Two unequal rooms joined by two doors

The hard box 0 < x < 11, 0 < y < 12 has a thin hard wall at x = 7, open for 0 < y < 4 and 5 < y < 11. Bound the lowest levels of the continuum −∇².

Bounds, including those on the lowest level's shift, are rounded outwards (lower ones down, upper ones up). Gaps, percentages and the shift come from the printed numbers.

Without the wall, the first levels are 265π²/17424 = 0.1501 and 157π²/4356 = 0.3557. With the doors shut, the first is 193π²/7056 = 0.26996. At energy E, the mode sin qy with q = mπ/12 has κ = √(q² − E), and with unit value at the wall and zero at both ends, its slope drops there by D = κ(coth 7κ + coth 4κ).

Weinstein's method lowers the levels by relaxing ψ = 0 on the wall to the single condition ∫gψ dy = 0. Take g = 8 on (4, 4.25), 5 on (4.25, 4.75), 12 on (4.75, 5), 7 on (11, 11.25) and 1 on (11.25, 12), so that G = ∫g sin qy dy = [8 cos(4q) − 3 cos(17q/4) + 7 cos(19q/4) − 12 cos(5q) + 7 cos(11q) − 6 cos(45q/4) − cos(12q)]/q. At E = 0.2:

m | κ | D | G | G²/D ≤
1 | 0.362576i | −0.4820 | 7.4126 | −113.9
2 | 0.27232 | 0.6265 | 4.171 | 27.8
3 | 0.6456 | 1.299 | −1.723 | 2.3
4 | 0.9469 | 1.895 | −8.742 | 40.4
5 | 1.2302 | 2.461 | −0.260 | 0.1
6 | 1.506 | 3.012 | 2.935 | 2.9
7 | 1.777 | 3.554 | 7.702 | 16.7
8 | 2.046 | 4.092 | −2.848 | 2.0
9 | 2.3134 | 4.627 | −3.330 | 2.4
10 | 2.5795 | 5.159 | −4.817 | 4.5

The later terms add at most 14.5, for a total of at most −0.3. A negative total means that the constraint removes the one level below E, so λ₁ ≥ 0.2. From above, let ψ solve −∇²ψ = Eψ in each room. Across the doors it is piecewise linear, with 0 at the ends and 1 at 2, 1 at 3.5, 2 at 5.5, 3 at 8 and 1 at 10.5. Its transform is F = [1/2 sin(2q) + 2 sin(7q/2) − 2 sin(4q) − 4 sin(5q) + 18/5 sin(11q/2) + 6/5 sin(8q) + 6/5 sin(21q/2) − 2 sin(11q)]/q². At E = 0.206:

m | κ | D | F | F²D ≤
1 | 0.37076i | −0.5772 | 11.540 | −76.86
2 | 0.26107 | 0.6098 | −4.826 | 14.21
3 | 0.6410 | 1.290 | 0.749 | 0.73
4 | 0.9437 | 1.888 | 4.013 | 30.41
5 | 1.228 | 2.456 | −0.025 | 0.01
6 | 1.504 | 3.008 | −0.696 | 1.46
7 | 1.7755 | 3.551 | −1.602 | 9.12
8 | 2.0446 | 4.089 | 0.138 | 0.08
9 | 2.312 | 4.624 | 0.663 | 2.04
10 | 2.5784 | 5.157 | 0.902 | 4.20

The later terms add at most 12.85, for a total of at most −1.75. This has the sign of ∫|∇ψ|² − Eψ², so λ₁ ≤ 0.206. With several functions of each kind the sums become matrices, whose negative eigenvalues count the levels. The first row below starts afresh, with a constant g on each piece of wall and a single hat function in each door, and later rows subdivide these, most finely near the wall's tips.

functions g, ψ | λ₁ | λ₂ | λ₃ | λ₄ | λ₁'s gap/shift | time
2, 2 | 0.198 to 0.219 | 0.376 to 0.398 | 0.461 to 0.493 | 0.632 to 0.666 | 31% | 90 ms
7, 8 | 0.2002 to 0.2040 | 0.3812 to 0.3856 | 0.4632 to 0.4694 | 0.6389 to 0.6460 | 5.5% | 0.1 s
14, 18 | 0.20106 to 0.20184 | 0.3819 to 0.3828 | 0.4646 to 0.4660 | 0.6402 to 0.6418 | 1.1% | 0.2 s
31, 37 | 0.201332 to 0.201415 | 0.3821 to 0.3823 | 0.4651 to 0.4653 | 0.6406 to 0.6409 | 0.12% | 0.3 s

The shift of λ₁ from the shut room is 0.06854 to 0.06863, and the table divides by the first. That is 57% of what removing the wall would give, with 83% of it open.